Boundary terms in a cluster bound for the Hubbard model on a chain with four-rings, hexagons and four sites per cell at n = 1

Spin-½ electrons move on an infinite one-dimensional lattice with sites A, B, C and D in each cell. Each cell's bonds, with the far end's cell offset in brackets, are of two types:
  α: A–C, A–D, B–C, B–D
  β: C–D(1), D–C(1)
Coordination numbers are 2 for A and B, and 4 for C and D.

  H = −Σ_bonds t T_ij + Σ_sites (U/2) q_i²,

with T_ij = Σ_σ (c†_iσ c_jσ + h.c.) and q_i = n_i − 1. Here t = 1 and U = 4. There is n = 1 electron per site, and e is the ground-state energy per site.

Take the cluster C0 A1 B1 C1 D1 C2, with sites numbered 1 to 6 in that order. Sites are named by position, so B1 is site B of cell 1. Which equalities between the means of equivalent operators raise its lower bound on e most, starting from equal weights?

Bounds are rounded outwards (lower ones down, upper ones up). Gaps and percentages come from the printed numbers.

Averaging a ground state over the lattice's symmetries keeps its energy and gives equivalent terms equal means. The equivalent sites are A ~ B and C ~ D. So if a cluster operator h has the same total coefficient, for each type of term, as one cell of H, then 4e = ⟨h⟩, which is at least the lowest level λ of h over all sectors of particle number and Sᶻ. Particle–hole symmetry makes a chemical potential unnecessary. A cluster's means refer to the lowest state of h, or to a mixture if there are several. The cluster has the bonds α 24 25 34 35, β 15 56. Equal weights give
  h = −(T_15 + T_24 + T_25 + T_34 + T_35 + T_56) + 2(q_2² + q_3²) + (q_1² + q_4² + q_5² + q_6²),
and e ≥ −0.9646. The largest sector has 400 states. Some of the means that should agree are (uncertified)
  q_1² 0.204, q_4² 0.268, q_5² 0.372;
  T_24 1.061, T_25 0.577.

Upper bounds come from trial states. Uncorrelated sites, filled at random so as to minimize just the on-site terms, have energy 0. A Hartree–Fock state in a doubled cell (local spins up to 0.41, hardly any net spin) gives e ≤ −0.6431. Matrix-product states of bond dimension 16, 40 and 100 give e ≤ −0.6990, −0.7094 and −0.7138. A gap is the distance from a lower bound to −0.7138, relative to the energy 0.7138 gained over the uncorrelated sites.

If operators F and G are equivalent in the lattice, a multiple of F − G may be added to h, and the best one forces ⟨F⟩ = ⟨G⟩. Below, operators are averaged over the permutations generated by (2 3) and (1 6). We write S_i for the spin at i and Y_ij = Σ_σ (c†_iσ c_jσ + h.c.)(n_i,−σ − n_j,−σ)². For the five types of operator whose means disagree most, among simple ones on up to three orbitals, imposing just the most violated relation gives
  Y_24 − Y_25, with mean 0.547: e ≥ −0.9124;
  T_24 − T_25, with mean 0.484: e ≥ −0.9276;
  q_5² T_24 − q_4² T_25, with mean 0.232: e ≥ −0.9208;
  S_2·S_5 − S_2·S_4, with mean 0.223: e ≥ −0.9138;
  q_5² − q_1², with mean 0.168: e ≥ −0.9157.
Each step below makes such trials and keeps the best, reoptimizing all coefficients. An arrow is a translation, and ~ another symmetry.
step | F | G | their sites | ⟨F⟩, ⟨G⟩ before | both after | lower bound | its rise as a share of the starting gap
1 | Y_24 | Y_25 | A1 C1 ~ A1 D1 | 0.927, 0.380 | 0.649 | −0.9124 | 21%
2 | q_5² | q_1² | D1 ~ C0 | 0.386, 0.159 | 0.317 | −0.8344 | 31%
3 | S_2·S_5 | S_2·S_4 | A1 D1 ~ A1 C1 | −0.184, −0.262 | −0.203 | −0.8287 | 2.3%
4 | q_5² T_24 | q_4² T_25 | D1 A1 C1 ~ C1 A1 D1 | 0.279, 0.226 | 0.271 | −0.8265 | 0.9%
5 | T_24 | T_25 | A1 C1 ~ A1 D1 | 0.868, 0.842 | 0.851 | −0.8255 | 0.4%

Steps 1, 3 and 4 bring in operators that h did not contain. Rounded to three decimals, the final certificate adds to h
  0.389(Y_24 − Y_25) + 1.966(q_5² − q_1²) + 0.675(S_2·S_5 − S_2·S_4) + 0.344(q_5² T_24 − q_4² T_25) + 0.312(T_24 − T_25).
With 0, 1, 2, … electrons the lowest levels are about 8.00, 3.22, −0.70, −2.28, −3.04, −3.292, −3.302, −3.292, −3.04, −2.28, −0.70, 3.22, 8.00. The proved minimum gives e ≥ −3.3018/4 ≥ −0.8255.

Optimizing the weights of H's terms imposes 3 relations and gives −0.8358. Whole families, with P_ij = c†_i↑ c†_i↓ c_j↓ c_j↑ + h.c., X_ij = Σ_σ (c†_iσ c_jσ + h.c.)(n_i,−σ − ½), S_ij = ½ c†_i σ c_j + h.c. (σ being the Pauli matrices) and R_kij = c†_k↑ c†_k↓ (c_i↓ c_j↑ + c_j↓ c_i↑) + h.c., add to that:
family | more relations | lower bound | share of that gap closed
+ S_i·S_j | 1 | −0.8273 | 7.0%
+ q_k² S_i·S_j | 3 | −0.8277 | 6.6%
+ Y_ij | 1 | −0.8282 | 6.2%
+ S_k·S_ij | 1 | −0.8289 | 5.7%
+ q_i² q_j² | 1 | −0.8334 | 2.0%
+ X_ij | 1 | −0.8343 | 1.2%
+ q_k² T_ij | 2 | −0.8349 | 0.7%
+ q_i q_j | 1 | −0.8355 | 0.2%
+ P_ij | 1 | −0.8355 | 0.2%
+ q_k T_ij | 1 | −0.8355 | 0.2%
+ R_kij | 1 | −0.8355 | 0.2%
+ the families on up to two orbitals together | 6 | −0.8253 | 8.6%
+ the families on up to three orbitals together | 14 | −0.8253 | 8.6%
The first eight families' largest mismatches at the optimized weights are S_2·S_5 −0.179 against S_2·S_4 −0.262; q_2² S_3·S_5 0.003 against q_2² S_3·S_4 −0.023; Y_24 0.677 against Y_25 0.595; S_4·S_23 −0.014 against S_5·S_23 −0.141; q_2² q_4² 0.090 against q_2² q_5² 0.080; X_54 −0.005 against X_45 −0.046; q_4² T_25 0.269 against q_5² T_24 0.254; q_2 q_5 −0.065 against q_2 q_4 −0.069.
The last row took 0.2 s from a warm start, and the five chosen relations reach 99.9% of its gain over their starting point.

The gap 0.1115 of the best bound splits among the terms of H by the difference of their uncertified means:
term | coefficient per site | mean in the bound | in the best trial state | part of the gap
q_i² on A and B | 1 | 0.185 | 0.166 | −0.019
q_i² on C and D | 1 | 0.299 | 0.282 | −0.017
T_ij on α bonds | −1 | 0.852 | 0.788 | 0.064
T_ij on β bonds | −0.5 | 0.914 | 0.746 | 0.084

Result: −0.8253 ≤ e ≤ −0.7138, a gap of 16%. The lower bound comes from adding the families on up to two orbitals together, by a separate certificate that is not shown. The best mean-field energy found, −0.6431, is too high by 0.0707 to 0.1822.